²²F in the d5/2–s1/2–d3/2 shell model with a Gaussian force, spin 2

²²F is modelled as one proton and five neutrons outside an inert ¹⁶O core, in the finite basis of the orbits 0d5/2, 1s1/2 and 0d3/2 at ε = 0, 0.9 and 5.1 MeV. They interact only through the force v exp(−r₁₂²/(0.6 b)²), for oscillator orbitals of length b, with v = −60, −60, 12 and 12 MeV in triplet-even, singlet-even, triplet-odd and singlet-odd states. Bound E, the lowest of the 252 levels with spin I = 2.

Bounds are rounded outwards (lower ones down, upper ones up). Gaps come from the printed numbers, and each set of other percentages is rounded to sum to 100%, counting any unlisted rest.

Diagonal elements of the interaction V, in MeV:
d5/2–d5/2, J = 0…5: −1.99, −1.05, −0.47, −0.71, −0.23, −1.36
d5/2–s1/2, J = 2, 3: −0.43, −1.19 (T = 0) and −0.68, 0.09 (T = 1)
d5/2–d3/2, J = 1…4: −2.49, −1.13, −0.60, −1.36 (T = 0) and 0.15, −0.18, 0.06, −1.08 (T = 1)
s1/2–s1/2, J = 0, 1: −1.68, −1.68
s1/2–d3/2, J = 1, 2: −1.19, −0.68 (T = 0) and 0.09, −0.43 (T = 1)
d3/2–d3/2, J = 0…3: −1.27, −0.85, −0.27, −1.13
Between J = 0 pairs in d5/2, s1/2, d3/2, V ≈ [−1.99, −0.66, −1.75; −0.66, −1.68, −0.54; −1.75, −0.54, −1.27].

Average over all determinants of protons (d5/2)¹, neutrons (d5/2)⁵. Pair counts times means of the unrounded V, isospin 0 then 1, are (35/12)·(−1.101) + (145/12)·(−0.426) for d5/2–d5/2. With Σε = 0, this centroid, taken without regard to spin, is −8.36.

H is the sum over 15 pairs of V + (ε₁ + ε₂)/5, whose lowest eigenvalues, with their (J, T), are at least −3.209 (0, 1), −3.100 (1, 0), −1.696 (3, 0) and −1.426 (2, 1). So E ≥ 15·(−3.209) ≥ −48.14. By Yang's bound one pair state holds at most 6·20/(2·24) = 5/2 pairs, so filling the multiplets gives E ≥ (15/2)·(−3.209) + (15/2)·(−3.100) ≥ −47.32.

Minimizing ⟨H⟩ over two-body density matrices that obey necessary conditions gives a lower bound. Coupled to good angular momentum, the matrix has 63 entries, with ⟨I²⟩ = 6 (which fixes the spin only on average) and ⟨T²⟩ ≥ 6. D, Q and G require ⟨O†O⟩ ≥ 0 for O = aa, a†a† and a†a, and T1 and T2 require ⟨O†O + OO†⟩ ≥ 0 for a†a†a† and a†a†a, in blocks labelled by the rank and isospin of O. Where a row's optimum clearly violates a block not yet imposed, one is named. The last row gives up isospin averaging, to fix exactly Z = 1 valence proton.
conditions | blocks, largest size | E ≥ | gap | violated eigenvalue | time
D | 10, 5 | −33.68 | 1588% | G(1, 0): −2.1 | 30 ms
DQ | 20, 5 | −33.68 | 1588% | G(1, 0): −2.0 | 50 ms
DG | 22, 8 | −14.94 | 339% | T2(5/2, 1/2): −0.075 | 70 ms
DQG | 32, 8 | −14.94 | 339% | T2(5/2, 1/2): −0.075 | 80 ms
+T1 | 45, 22 | −14.94 | 339% | T2(5/2, 1/2): −0.075 | 0.2 s
+T2 | 60, 66 | −13.56 | 247% | – | 1 s
+sharp Z | 64, 130 | −11.44 | 105% | – | 26 s
From above, diagonalization (1,039 states, 0.1 s) gives −9.86. So −11.44 ≤ E ≤ −9.86 MeV, with the lower bound from the +sharp Z row, whose own certificate isn't printed. Gaps to that upper bound are shares of 1.50 MeV, the trial state's gain below the centroid.

In the trial state, the DQG certificate's squares make up its gap of 5.08 MeV (D 53%, G 47%). Of its 12 G blocks, these matter most. Listed, from unrounded values, are the lowest eigenvalue at the DQ optimum, the MeV lost if the block is dropped, its squares' value in the trial state, and the main transitions in its leading square.
block | eigenvalue | loss | value | transitions
(1, 0) | −2.00 | 3.6 | 0.42 | 54% d3/2→d5/2, 20% d3/2→d3/2, 14% s1/2→s1/2
(3, 0) | −0.80 | 3.3 | 1.51 | 58% d3/2→d3/2, 37% d5/2→d5/2
(2, 0) | −0.80 | 0.86 | 0.35 | 58% d3/2→s1/2, 26% s1/2→d5/2, 8% d5/2→s1/2
(2, 1) | −0.07 | 0.016 | 0.09 | 61% d3/2→s1/2, 20% d3/2→d5/2, 9% s1/2→d5/2

The orbits' occupations (uncertified), and the number of pairs in the fullest J = 0 isotriplet:
optimum | d5/2 | s1/2 | d3/2 | pairs
DQ | 3.10 | 2.00 | 0.90 | 9.80
DQG | 4.94 | 0.76 | 0.30 | 1.75
+T1 | 4.94 | 0.76 | 0.30 | 1.75
+T2 | 4.72 | 0.99 | 0.28 | 1.54
diagonalization | 5.38 | 0.49 | 0.13 | 0.99

The lowest level of each of these spins, with the same H, has these two lower bounds and upper bound:
I | DQG | +T2, proton number fixed exactly | E ≤
0 | −15.23 | −10.79 | −9.02
1 | −15.16 | −11.29 | −9.41
2 | −14.94 | −11.44 | −9.86
3 | −14.57 | −11.25 | −9.84
4 | −14.06 | −10.78 | −10.15
5 | −13.39 | −10.07 | −9.32
6 | −12.53 | −8.98 | −7.61
These figures can't order I = 0, 1, 2 or 3 against I = 4. Above the I = 4 level, I = 5 lies at 0.08 to 1.46 and I = 6 lies at 1.17 to 3.17 MeV.